The transverse-field Ising model on an 8-site fragment of the face-centred cubic lattice, at Γ = 3

With Pauli matrices on 8 sites, H = C − Γ Σ Xᵢ and C = Σ J ZᵢZⱼ over 12 bonds:
J = 1 on 1–2, 1–3, 1–4, 2–3, 2–6, 3–4, 3–6, 4–5, 4–6, 4–7, 6–7, 6–8
Bound the lowest energy E₀.

Bounds are rounded outwards (lower ones down, upper ones up), and the values g(b) are rounded down before they are summed. Errors come from the printed bounds.

C is least, −6, in 12 configurations, such as {1,5,6} down, which frustrates 2–3, 3–4, 4–7. So −6 − 8×3 = −30 ≤ E₀ ≤ −24, the energy with every X = 1. Give each site half of its bonds' energy, of size at most ½Σ|J|. Xᵢ anticommutes with that, so E₀ ≥ −2×√(3² + 0.5²) − √(3² + 1²) − 2×√(3² + 1.5²) − √(3² + 2²) − 2×√(3² + 2.5²) ≥ −27.370. That ignores frustration. Sharing out only 0.95C, and bounding the rest by C's minimum, E₀ ≥ −0.05×6 − 2×√(3² + 0.475²) − √(3² + 0.95²) − 2×√(3² + 1.425²) − √(3² + 1.9²) − 2×√(3² + 2.375²) ≥ −27.368.

No off-diagonal element is positive, so E₀ ≥ min Hψ/ψ over configurations, for any ψ > 0 (Barta). Take ψ = r^(C/2) with r = 0.866. If flipping site i raises C by 2bᵢ, then Hψ/ψ = Σ g(bᵢ) with g(b) = −b/2 − 3×0.866ᵇ, which is at least −3.962 at b = 5, −3.688 at 4, −3.449 at 3, −3.25 at 2, −3.098 at 1, −3 at 0, −2.965 at −1, −3.001 at −2, −3.12 at −3, −3.334 at −4, −3.66 at −5. The worst configuration at each value of C:
C | configurations | down spins of the worst | Hψ/ψ
−6 | 12 | {1,5,6} | g(5) + g(3) + 4g(1) + 2g(0) ≥ −25.803
−4 | 38 | {2,4} | g(5) + g(3) + 2g(1) + 2g(0) + 2g(−1) ≥ −25.537
−2 | 56 | {1,2,4,5,6} | g(4) + g(2) + 2g(1) + 4g(−1) ≥ −24.994
0 | 60 | {5,6} | g(5) + 2g(1) + g(0) + 2g(−1) + g(−2) + g(−3) ≥ −25.209
2 | 48 | {4} | g(5) + g(1) + g(0) + 2g(−1) + g(−2) + 2g(−3) ≥ −25.231
4 | 24 | {1,5} | g(3) + g(1) + 3g(−1) + 2g(−2) + g(−5) ≥ −25.104
6 | 8 | {1} | g(3) + 3g(−1) + 2g(−2) + g(−3) + g(−5) ≥ −25.126
8 | 4 | {1,2,3,4,6,7} | 2g(1) + g(−2) + 4g(−3) + g(−4) ≥ −25.011
10 | 4 | {5} | g(1) + g(−1) + g(−2) + 3g(−3) + g(−4) + g(−5) ≥ −25.418
12 | 2 | {} | 2g(−1) + g(−2) + 2g(−3) + g(−4) + 2g(−5) ≥ −25.825
So Barta's bound is E₀ ≥ −25.825.

The eigenvector certifies −24.86118 ≤ E₀ ≤ −24.86117. It has mean X ≈ 0.97, and weight ≈ 0.12 on the 12 minima of C. Optimized Barta and Rayleigh bounds, with sizes counted after symmetry, and errors from that upper end relative to the 0.86117 that it gains below −24:
  log ψ ∝ C (1 parameter): −25.805 (110%) and −24.848 (1.5%)
  a weight per bond (7 parameters): −25.502 (74%) and −24.8512 (1.2%)
  + ZᵢZⱼ at distance 2 (14 parameters): −24.959 (11%) and −24.86092 (0.029%)
  + all ZᵢZⱼ (16 parameters): −24.920 (6.8%) and −24.86107 (0.012%)
  + any function of each bᵢ (22 parameters): −24.874 (1.5%) and −24.86116 (<0.01%)
Minimizing ⟨H⟩ subject only to ⟨O†O⟩ ≥ 0 needs no enumeration. It gives −24.886 (2.9%; 53 moments) with O spanned by 1 and single Paulis, −24.886 (2.9%; 106 moments) with bond ZZ too and −24.86132 (0.017%; 510 moments, 0.3 s) with all bond strings.

The two simple lower bounds at other fields, each retuned, with wC shared out among the sites and the rest bounded by C's minimum:
Γ | w | anticommutation ≥ | r | Barta ≥ | E₀ ≤
0.25 | 0.1 | −7.79 | 0.54 | −7.10 | −6.63
1 | 0.3 | −13.13 | 0.726 | −11.49 | −10.21
10 | 1 | −81.12 | 0.9531 | −80.65 | −80.28